Seven quantum particles joined as a network of 13 bonds: bounds from springs

Seven distinguishable particles of mass 1 move in the two-dimensional continuum at zero total momentum. They are bonded along 12, 13, 14, 15, 16, 17, 34, 35, 36, 37, 47, 56, 67, and H = Σpᵢ²/2mᵢ + Σ_bonds v(r), with ħ = 1. Bound the ground-state energy E for v = √r and v = r.

Bounds are rounded outwards (lower ones down, upper ones up), and the constants in their formulas in the safe direction. Percentages come from the printed numbers.

If the kinetic energy is at least Σap², with each p conjugate to its bond, then E is at least the sum of the lowest levels e(a) of ap² + v. The naive split divides each particle's 1/2m equally among its bonds. Any springs kr²/2 on the bonds give a split that wastes nothing: if their ground state has ⟨r²⟩ = D on a bond, then a = kD²/2 and p = Σₗ⟨rₗ·r⟩pₗ/⟨r²⟩ (optimized Hall–Post). In the tables D, a and e are rounded down in turn, and sums count each bond of a row. For k = 1 the normal modes' z = ω² solve (z − 1)(z − 4)(z − 6)(z − 7)(z² − 8z + 14) = 0, and are 1, 2.59, 4, 5.41, 6, 7, so Σω = ΣD ≈ 12.03.
bonds | naive a | D | a
12 | 1/12 + 1/2 = 7/12 | 1.27429 | 0.81190
13 | 1/12 + 1/10 = 11/60 | 0.80089 | 0.32071
14, 15 | 1/12 + 1/6 = 1/4 | 0.91657 | 0.42005
16, 17 | 1/12 + 1/8 = 5/24 | 0.84865 | 0.36010
34, 35 | 1/10 + 1/6 = 4/15 | 0.93218 | 0.43447
36, 37 | 1/10 + 1/8 = 9/40 | 0.86426 | 0.37347
47, 56 | 1/6 + 1/8 = 7/24 | 0.95790 | 0.45878
67 | 1/8 + 1/8 = 1/4 | 0.91580 | 0.41934

For v = √r, scaling gives e(a) ≥ 1.51575 a^(1/5). The best springs obey k ∝ 1/D^(3/4), solved by iteration (0.07 s) and rounded.
bond | naive e | e at k = 1 | tuned k | D | a | e
12 | 1.360 | 1.45387 | 0.61 | 1.60331 | 0.78403 | 1.44375
13 | 1.079 | 1.20739 | 1 | 0.82881 | 0.34346 | 1.22406
14 (×2) | 1.148 | 1.27434 | 0.89 | 0.97096 | 0.41952 | 1.27402
16 (×2) | 1.107 | 1.23569 | 0.95 | 0.88466 | 0.37174 | 1.24358
34 (×2) | 1.163 | 1.28297 | 0.88 | 0.98545 | 0.42728 | 1.27870
36 (×2) | 1.124 | 1.24474 | 0.94 | 0.89887 | 0.37974 | 1.24889
47 (×2) | 1.184 | 1.29702 | 0.86 | 1.01794 | 0.44556 | 1.28946
67 | 1.148 | 1.27391 | 0.9 | 0.95815 | 0.41312 | 1.27011
Summing over bonds gives E ≥ 15.039 (naive), 16.60469 (k = 1) and 16.60722 (tuned k). Parabolas α + 0.413 kr²/2 that touch v lie above it, so envelope theory gives Σα + Σω ≤ 10.840 + 11.254 × √0.413, and E ≤ 18.073. A Gaussian with variances sD has ⟨H⟩ ≤ 2.8134/s + 13.952 s^(1/4), so E ≤ 16.707 at s = 0.842. Write it as exp(−ρ²/4s). Any function of this hyperradius ρ sees at most −0.93780∇² + 7.6158 √ρ in 12 dimensions, the operator that reproduces those terms, so E ≤ 16.684.
Thus 16.60722 ≤ E ≤ 16.684. Relative to the best upper bound, the three splits fall short by 9.9%, 0.48% and 0.46%, and the envelope misses by 8.3%. Tuning the springs closes 3% of the gap left at k = 1.

For v = r, scaling gives e(a) ≥ 1.73721 a^(1/3). The best springs obey k ∝ 1/√D, solved by iteration (0.06 s) and rounded.
bond | naive e | e at k = 1 | tuned k | D | a | e
12 | 1.451 | 1.62063 | 0.75 | 1.45670 | 0.79574 | 1.60981
13 | 0.986 | 1.18911 | 1 | 0.81853 | 0.33499 | 1.20650
14 (×2) | 1.094 | 1.30102 | 0.93 | 0.95027 | 0.41990 | 1.30087
16 (×2) | 1.029 | 1.23592 | 0.97 | 0.87109 | 0.36801 | 1.24491
34 (×2) | 1.118 | 1.31574 | 0.92 | 0.96606 | 0.42930 | 1.31050
36 (×2) | 1.056 | 1.25103 | 0.96 | 0.88670 | 0.37739 | 1.25540
47 (×2) | 1.152 | 1.33984 | 0.91 | 0.99550 | 0.45091 | 1.33213
67 | 1.094 | 1.30029 | 0.93 | 0.94350 | 0.41393 | 1.29467
Summing over bonds gives E ≥ 14.429 (naive), 16.99713 (k = 1) and 16.99860 (tuned k). Parabolas α + 1.14 kr²/2 that touch v lie above it, so envelope theory gives Σα + Σω ≤ 6.174 + 11.538 × √1.14, and E ≤ 18.494. A Gaussian with variances sD has ⟨H⟩ ≤ 2.8845/s + 15.973 √s, so E ≤ 17.063 at s = 0.507. Functions of its hyperradius see at most −0.96150∇² + 4.7080 ρ in 12 dimensions, so E ≤ 17.048.
Thus 16.99860 ≤ E ≤ 17.048. Relative to the best upper bound, the three splits fall short by 15%, 0.30% and 0.29%, and the envelope misses by 8.5%. Tuning the springs closes 3% of the gap left at k = 1.